Ground-state phase diagram of the Ising model on the tetragonal lattice of chains

The infinite tetragonal lattice of chains consists of the integer points (x, y, z), with metric R² = 3x² + 3y² + z². Each site has a spin σ = ±1, and H = Σ J σᵢσⱼ − Σ h σᵢ, counting each pair once, with couplings labelled by symmetry class.

class | R² | example | pairs per site
1 | 1 | (0,0,0) to (0,0,1) | 1
2 | 3 | (0,0,0) to (1,0,0) | 2
5′ | 7 | (0,0,0) to (1,1,1), Δz = ±1 | 4

Bound the ground-state energy per site, E₀, for all real J₁, J₂, J₅′ and h.

With spatial averages M = ⟨σ⟩ and C = ⟨σᵢσⱼ⟩, the energy per site is E = −hM + J₁C₁ + 2J₂C₂ + 4J₅′C₅′. An inequality that holds in every state of a small cluster can be averaged over all the cluster's symmetry images. That makes it a linear constraint on these moments in any configuration, periodic or not. Below, a, b, c, … are the values on a cluster's sites, in order, and brackets give the classes of their pairs. A star marks the image under reversal of all spins.

On the pair a (0,0,0), b (1,1,1) [in class 5′], L₁ = ⟨(1−a)(1−b)⟩ = 1 − 2M + C₅′ ≥ 0.
On (0,0,0), (1,0,0) [in class 2], L₂ = ⟨(1−a)(1−b)⟩ = 1 − 2M + C₂ ≥ 0.
On (0,0,0), (0,0,1) [in class 1], L₃ = ⟨(1−a)(1−b)⟩ = 1 − 2M + C₁ ≥ 0.
On the tetrahedron a (0,0,1), b (0,0,0), c (1,0,0), d (1,1,0) [ab in class 1; bc, cd in 2; da in 5′], one of a = b, b = c, c = d, d ≠ a must fail. Their failure rates obey (1 − C₁)/2 + 2(1 − C₂)/2 + (1 + C₅′)/2 ≥ 1, or L₄ = 2 − C₁ − 2C₂ + C₅′ ≥ 0.
On the tetrahedron a (0,0,0), b (0,1,0), c (1,0,1), d (0,0,1) [da in 1; ab, cd in 2; bc in 5′], one of a = b, b = c, c = d, d ≠ a must fail. Their failure rates obey 2(1 − C₂)/2 + (1 − C₅′)/2 + (1 + C₁)/2 ≥ 1, or L₅ = 2 + C₁ − 2C₂ − C₅′ ≥ 0.
On a (0,0,0), b (1,0,0), c (0,1,0), d (0,0,1), e (1,1,1) [ad in 1; ab, ac in 2; bd, be, cd, ce in a further class 3, with R² = 4; bc, de in a further class 4, with R² = 6; ae in 5′], ⟨(2a+b+c−d+e−1)²⟩ = 9 − 8M − 4C₁ + 8C₂ + 4C₅′ ≥ 1, as the sum is odd, so L₆ = 2 − 2M − C₁ + 2C₂ + C₅′ ≥ 0.
On the sites of L₆, ⟨(2a+b+c+d−e−1)²⟩ = 9 − 8M + 4C₁ + 8C₂ − 4C₅′ ≥ 1, so L₇ = 2 − 2M + C₁ + 2C₂ − C₅′ ≥ 0.

These and their starred images, with the obvious 1 − C₁ ≥ 0 and 1 − C₅′ ≥ 0, enclose a polytope with 11 vertices, listed here up to reversal. As E is linear, its least value at a vertex bounds E₀ from below.

vertex | k with Lₖ = 0 | M | C₁ | C₂ | C₅′ | E
I | 1, 2, 3, 4, 5 | 1 | 1 | 1 | 1 | J₁ + 2J₂ + 4J₅′ − h
II | 1, 1*, 4, 6, 6* | 0 | 1 | 0 | −1 | J₁ − 4J₅′
III | 2, 2*, 6, 6*, 7, 7* | 0 | 1 | −1 | 1 | J₁ − 2J₂ + 4J₅′
IV | 1, 1*, 3, 3*, 4, 5 | 0 | −1 | 1 | −1 | 2J₂ − J₁ − 4J₅′
V | 3, 3*, 5, 7, 7* | 0 | −1 | 0 | 1 | 4J₅′ − J₁
VI | 1, 1*, 2, 2*, 3, 3*, 6, 6*, 7, 7* | 0 | −1 | −1 | −1 | −J₁ − 2J₂ − 4J₅′
VII | 1, 2, 6 | 1/2 | 1 | 0 | 0 | (2J₁ − h)/2
VIII | 2, 3, 7 | 1/2 | 0 | 0 | 1 | (8J₅′ − h)/2

Periodic structures realize these:
I: σ = +1 everywhere.
II: σ = −1 only where y ≡ 0 mod 2 (2-site cell).
III: σ = −1 only where x + y ≡ 0 mod 2 (2-site cell).
IV: σ = −1 only where z ≡ 0 mod 2 (2-site cell).
V: σ = −1 only where y + z ≡ 0 mod 2 (2-site cell).
VI: σ = −1 only where x + y + z ≡ 0 mod 2 (2-site cell).
VII: σ = −1 only at (0,0,0), with periods (0,0,1), (2,0,0), (0,2,0) (4-site cell).
VIII: σ = −1 only at (0,0,0), with periods (0,0,2), (1,1,1), (1,−1,1) (4-site cell).

As all 11 are realized, the bound is always exact. A realized vertex is a ground state wherever no adjacent vertex (in brackets) is lower, for example:
VI: 2J₁ + 4J₂ + 8J₅′ ≥ h (I), 2J₁ + 4J₂ + 8J₅′ + h ≥ 0 (I*), J₁ + J₂ ≥ 0 (II), J₁ + 4J₅′ ≥ 0 (III), J₂ ≥ 0 (IV), J₂ + 4J₅′ ≥ 0 (V), 4J₁ + 4J₂ + 8J₅′ ≥ h (VII), 4J₁ + 4J₂ + 8J₅′ + h ≥ 0 (VII*), 2J₁ + 4J₂ + 16J₅′ ≥ h (VIII), 2J₁ + 4J₂ + 16J₅′ + h ≥ 0 (VIII*).
VII: 4J₂ + 8J₅′ ≥ h (I), h ≥ 8J₅′ (II), 8J₅′ + h ≥ 4J₂ (III), h ≥ 4J₁ + 4J₂ + 8J₅′ (VI).
VIII: 2J₁ + 4J₂ ≥ h (I), 2J₁ + h ≥ 4J₂ (III), h ≥ 2J₁ (V), h ≥ 2J₁ + 4J₂ + 16J₅′ (VI).

The last table starts from the box in which each moment has its own range, and admits the Lₖ by cluster size. It counts the region's vertices and those that a structure realizes. The searches whose results were kept took 0.02 s, with candidate clusters and inequalities already listed.

inequalities | vertices | realized | relative volume
none | 16 | 2 | 5.33
up to 2 sites | 9 | 5 | 1.33
up to 4 sites | 9 | 7 | 1.11
up to 5 sites | 11 | 11 | 1.00